A Schur complement for hard-core bosons on a triangle with a tail

The bonds ⟨ij⟩ are 1–2, 1–3, 2–3, 3–4. N bosons, at most one to a site, have H = Σ [V nᵢnⱼ − t(bᵢ†bⱼ + bⱼ†bᵢ)]. Enclose the lowest eigenvalue E₀ for
  (a) N = 2; t = 1 on 3–4 and 3 elsewhere; V = −4 on 1–2, 3 on 3–4 and 1 elsewhere
  (b) N = 2; t = 1; V = 2
  (c) N = 2; t = 2; V = 1
  (d) N = 2; t = 1; V = 8

Bounds, including intermediate ones, are rounded outwards (lower ones down, upper ones up). Percentages come from the rounded numbers as printed.

(a) No off-diagonal element is positive, so by Perron–Frobenius some ground state is nonnegative and has every symmetry. Up to the site permutation (1 2), the amplitudes (with their weights) are ψ₁ on 1100 (1), ψ₂ on 1010 (2), ψ₃ on 1001 (2), ψ₄ on 0011 (1). The weight w counts the configurations that share an amplitude. H is symmetric for the squared norm Σ wψ², and ⟨H⟩ = Σ wψ(Hψ)/Σ wψ². On the amplitudes, H acts as
  (Hψ)₁ = −4ψ₁ − 6ψ₂
  (Hψ)₂ = −3ψ₁ − 2ψ₂ − ψ₃
  (Hψ)₃ = −ψ₂ − 3ψ₃ − 3ψ₄
  (Hψ)₄ = −6ψ₃ + 3ψ₄

Single out ψ₁, which has the lowest diagonal entry. Call its index a, and write Hₐₖ for the coefficient of ψₖ in (Hψ)ₐ. The block Q of the other amplitudes has no positive off-diagonal element. So for any positive vector u, it exceeds the diagonal matrix of the ratios dₖ = (Qu)ₖ/uₖ by a sum of squares. Eliminating those amplitudes then proves H ≥ E, if E is below every dₖ and Σₖ HₐₖHₖₐ/(dₖ − E) ≤ Hₐₐ − E. With u = (1, …, 1) the ratios are −3, −7, −3, and E = −7.78 passes:
  18/(−3 + 7.78) ≤ 3.7657 ≤ −4 + 7.78 = 3.78.

With u = (7, 3, 2) the ratios are −17/7, −22/3, −6, and E = −7.53 passes:
  18/(−17/7 + 7.53) ≤ 3.5285 ≤ −4 + 7.53 = 3.53.

For an upper bound, ψ = (10, 6, 2, 1) has Hψ = (−76, −44, −15, −9) and ⟨H⟩ = (−760 − 528 − 60 − 9)/(100 + 72 + 8 + 1) = −1357/181 ≤ −7.4972. Second-order perturbation theory, Hₐₐ − Σₖ HₐₖHₖₐ/(Hₖₖ − Hₐₐ), gives −4 − 9 = −13, provably too low.

Hence −7.53 ≤ E₀ ≤ −7.4972, a gap of 0.94% of the trial energy's depth below the best unsymmetrized configuration (at −4). Numerically (uncertified) E₀ ≈ −7.5007, so the lower bound has 89% of the slack.

(b) Now
  (Hψ)₁ = 2ψ₁ − 2ψ₂
  (Hψ)₂ = −ψ₁ + ψ₂ − ψ₃
  (Hψ)₃ = −ψ₂ − ψ₃ − ψ₄
  (Hψ)₄ = −2ψ₃ + 2ψ₄

Single out ψ₃. With u = (1, …, 1) the ratios are 0, 0, 2, and E = −2 passes:
  1/(0 + 2) + 2/(2 + 2) ≤ 1.0000 ≤ −1 + 2 = 1.

With u = (7, 13, 16) the ratios are −12/7, 6/13, 2, and E = −1.93 passes:
  1/(6/13 + 1.93) + 2/(2 + 1.93) ≤ 0.9271 ≤ −1 + 1.93 = 0.93.

For an upper bound, ψ = (2, 4, 10, 5) has Hψ = (−4, −8, −19, −10) and ⟨H⟩ = (−8 − 64 − 380 − 50)/(4 + 32 + 200 + 25) = −502/261 ≤ −1.9233. Second-order perturbation theory gives −1 − 1/2 − 2/3 ≈ −2.167, provably too low.

Hence −1.93 ≤ E₀ ≤ −1.9233, a gap of 0.35% of the trial energy's depth below the best unsymmetrized configuration (at 0). Numerically E₀ ≈ −1.92391, so the lower bound has 91% of the slack.

(c) Now
  (Hψ)₁ = ψ₁ − 4ψ₂
  (Hψ)₂ = −2ψ₁ − ψ₂ − 2ψ₃
  (Hψ)₃ = −2ψ₂ − 2ψ₃ − 2ψ₄
  (Hψ)₄ = −4ψ₃ + ψ₄

Single out ψ₃. With u = (1, …, 1) the ratios are −3, −3, 1, and E = −5.16 passes:
  4/(−3 + 5.16) + 8/(1 + 5.16) ≤ 3.1506 ≤ −2 + 5.16 = 3.16.

With u = (15, 22, 19) the ratios are −73/15, −26/11, 1, and E = −4.92 passes:
  4/(−26/11 + 4.92) + 8/(1 + 4.92) ≤ 2.9161 ≤ −2 + 4.92 = 2.92.

For an upper bound, ψ = (5, 7, 9, 6) has Hψ = (−23, −35, −44, −30) and ⟨H⟩ = (−115 − 490 − 792 − 180)/(25 + 98 + 162 + 36) = −1577/321 ≤ −4.9127. Second-order perturbation theory gives −2 − 4 − 8/3 ≈ −8.667, provably too low.

Hence −4.92 ≤ E₀ ≤ −4.9127, a gap of 0.15% of the trial energy's depth below the best unsymmetrized configuration (at 0). Numerically E₀ ≈ −4.91422, so the lower bound has 79% of the slack.

(d) Now
  (Hψ)₁ = 8ψ₁ − 2ψ₂
  (Hψ)₂ = −ψ₁ + 7ψ₂ − ψ₃
  (Hψ)₃ = −ψ₂ − ψ₃ − ψ₄
  (Hψ)₄ = −2ψ₃ + 8ψ₄

Single out ψ₃. With u = (1, …, 1) the ratios are 6, 6, 8, and E = −1.35 passes:
  1/(6 + 1.35) + 2/(8 + 1.35) ≤ 0.3500 ≤ −1 + 1.35 = 0.35.

With u = (1, 4, 7) the ratios are 0, 27/4, 8, and E = −1.34 passes:
  1/(27/4 + 1.34) + 2/(8 + 1.34) ≤ 0.3378 ≤ −1 + 1.34 = 0.34.

For an upper bound, ψ = (1, 3, 23, 5) has Hψ = (2, −3, −31, −6) and ⟨H⟩ = (2 − 18 − 1426 − 30)/(1 + 18 + 1058 + 25) = −736/551 ≤ −1.3357. Second-order perturbation theory gives −1 − 1/8 − 2/9 ≈ −1.347, provably too low.

Hence −1.34 ≤ E₀ ≤ −1.3357, a gap of 0.32% of the trial energy's depth below the best unsymmetrized configuration (at 0). Numerically E₀ ≈ −1.33730, so the lower bound has 63% of the slack.